Testing a trial state with one node for a quadratic-plus-quartic potential in two dimensions

(a) A particle in two dimensions has H = −∇² + V with V = 4r⁴ + r²/4 (ħ²/2m = 1). E₀ < E₁ < … are its levels among radial states. Here ∇²ψ = ψ″ + ψ′/r, with weight r. The state ψ = (r − 1/2)φ with φ = r e^(−3r) has as many nodes as the eigenfunction of E₁, and mean energy C. Prove or refute the claim E₁ ≤ C.
(b) E₀ < E₁ < … are its levels with angular momentum ℓ = 1. Writing ψ = re^(iθ)f(r) makes f a radial function in 4 dimensions, with ∇²f = f″ + 3f′/r and weight r³. The state f = (r − 3/4)φ with φ = r² e^(−5r) has as many nodes as the eigenfunction of E₁, and mean energy C. The rest is as in (a).

Bounds are rounded outwards (lower ones down, upper ones up), and C is rounded towards E₁. Gaps and percentages come from the rounded numbers as printed.

(a) The variational principle covers the trial state only if it is orthogonal to the exact lowest state. Here ψ′/φ = −3r + 7/2 − 1/(2r). Averaging over the normalized φ², ⟨rⁿ⁺¹⟩/⟨rⁿ⟩ = (n + 4)/6, so ⟨1/r²⟩ = 6, ⟨1/r⟩ = 2, ⟨r⟩ = 2/3, ⟨r²⟩ = 5/9, ⟨r³⟩ = 5/9, ⟨r⁴⟩ = 35/54, ⟨r⁵⟩ = 70/81 and ⟨r⁶⟩ = 35/27. Then
  norm = ⟨r² − r + 1/4⟩ = 5/9 − 2/3 + 1/4 = 5/36
  kinetic = ⟨9r² − 21r + 61/4 − 7/(2r) + 1/(4r²)⟩ = 5 − 14 + 61/4 − 7 + 3/2 = 3/4
  potential = ⟨4r⁶ − 4r⁵ + 5r⁴/4 − r³/4 + r²/16⟩ = 140/27 − 280/81 + 175/216 − 5/36 + 5/144 = 3155/1296
so C = (3/4 + 3155/1296)/(5/36) = 4127/180 > 22.92.

The harmonic potential V₀ = 9r² has levels eₙ = 3(4n + 2). Since
  V − V₀ + 29/6 = 4r⁴ − 35r²/4 + 29/6 = 4(r² − 35/32)² + 37/768 ≥ 0
min–max gives E₁ ≥ 18 − 29/6 = 79/6.

A second Ritz value is always an upper bound. Take φ = e^(−3r²/2) and the orthogonal χ = (r² − 1/3)φ. Matrix elements are taken as (g, Hh) = ∫(g′h′ + Vgh). Averaging over the normalized φ², ⟨rⁿ⁺²⟩/⟨rⁿ⟩ = (n + 2)/6, so ⟨r²⟩ = 1/3, ⟨r⁴⟩ = 2/9, ⟨r⁶⟩ = 2/9 and ⟨r⁸⟩ = 8/27. Then
  (φ, Hφ) = ⟨4r⁴ + 37r²/4⟩ = 8/9 + 37/12 = 143/36
  (φ, Hχ) = ⟨4r⁶ + 95r⁴/12 − 109r²/12⟩ = 8/9 + 95/54 − 109/36 = −41/108
  (χ, Hχ) = ⟨4r⁸ + 79r⁶/12 − 319r⁴/18 + 325r²/36⟩ = 32/27 + 79/54 − 319/81 + 325/108 = 557/324
  ‖χ‖² = ⟨r⁴ − 2r²/3 + 1/9⟩ = 2/9 − 2/9 + 1/9 = 1/9
The Ritz values solve (E − 143/36)(E − 557/36) = 1681/1296, so E₀ ≤ 175/18 − √((23/4)² + 1681/1296) < 3.87 and E₁ ≤ 175/18 + √((23/4)² + 1681/1296) < 15.59. That is less than C, so the claim is true here.

So 13.16 ≤ E₁ ≤ 15.59, a gap of 21% of the spacing E₁ − E₀ (11.5). Numerically (uncertified) E₁ ≈ 15.347. On the same scale the lower bound misses it by 19%, and the upper by 2.1%.

(b) Here f′/φ = −5r + 27/4 − 3/(2r). Averaging over the normalized φ², ⟨rⁿ⁺¹⟩/⟨rⁿ⟩ = (n + 8)/10, so ⟨1/r²⟩ = 50/21, ⟨1/r⟩ = 10/7, ⟨r⟩ = 4/5, ⟨r²⟩ = 18/25, ⟨r³⟩ = 18/25, ⟨r⁴⟩ = 99/125, ⟨r⁵⟩ = 594/625 and ⟨r⁶⟩ = 3861/3125. Then
  norm = ⟨r² − 3r/2 + 9/16⟩ = 18/25 − 6/5 + 9/16 = 33/400
  kinetic = ⟨25r² − 135r/2 + 969/16 − 81/(4r) + 9/(4r²)⟩ = 18 − 54 + 969/16 − 405/14 + 75/14 = 111/112
  potential = ⟨4r⁶ − 6r⁵ + 5r⁴/2 − 3r³/8 + 9r²/64⟩ = 15444/3125 − 3564/625 + 99/50 − 27/100 + 81/800 = 105093/100000
so C = (111/112 + 105093/100000)/(33/400) > 24.75.

The harmonic potential V₀ = 9r² has levels eₙ = 3(4n + 4). Since
  V − V₀ + 29/6 = 4r⁴ − 35r²/4 + 29/6 = 4(r² − 35/32)² + 37/768 ≥ 0
min–max gives E₁ ≥ 24 − 29/6 = 115/6.

Take φ = r^(1/4) e^(−7r²/4) and the orthogonal χ = (r² − 9/14)φ. Averaging over the normalized φ², ⟨rⁿ⁺²⟩/⟨rⁿ⟩ = (2n + 9)/14, so ⟨1/r²⟩ = 14/5, ⟨r²⟩ = 9/14, ⟨r⁴⟩ = 117/196, ⟨r⁶⟩ = 1989/2744 and ⟨r⁸⟩ = 5967/5488. Then
  (φ, Hφ) = ⟨4r⁴ + 25r²/2 − 7/4 + 1/(16r²)⟩ = 117/49 + 225/28 − 7/4 + 7/40 = 17343/1960
  (φ, Hχ) = ⟨4r⁶ + 139r⁴/14 − 235r²/14 + 27/16 − 9/(224r²)⟩ = 1989/686 + 16263/2744 − 2115/196 + 27/16 − 9/80 = −2673/6860
  (χ, Hχ) = ⟨4r⁸ + 103r⁶/14 − 5913r⁴/196 + 16839r²/784 − 81/56 + 81/(3136r²)⟩ = 5967/1372 + 204867/38416 − 691821/38416 + 151551/10976 − 81/56 + 81/1120 = 394407/96040
  ‖χ‖² = ⟨r⁴ − 9r²/7 + 81/196⟩ = 117/196 − 81/98 + 81/196 = 9/49
The Ritz values solve (E − 17343/1960)(E − 43823/1960) = 793881/960400, so E₀ ≤ 4369/280 − √((331/49)² + 793881/960400) < 8.79 and E₁ ≤ 4369/280 + √((331/49)² + 793881/960400) < 22.42. That is less than C, so the claim is true here.

So 19.16 ≤ E₁ ≤ 22.42, a gap of 24% of the spacing E₁ − E₀ (13.5). Numerically (uncertified) E₁ ≈ 22.194. On the same scale the lower bound misses it by 22%, and the upper by 1.7%.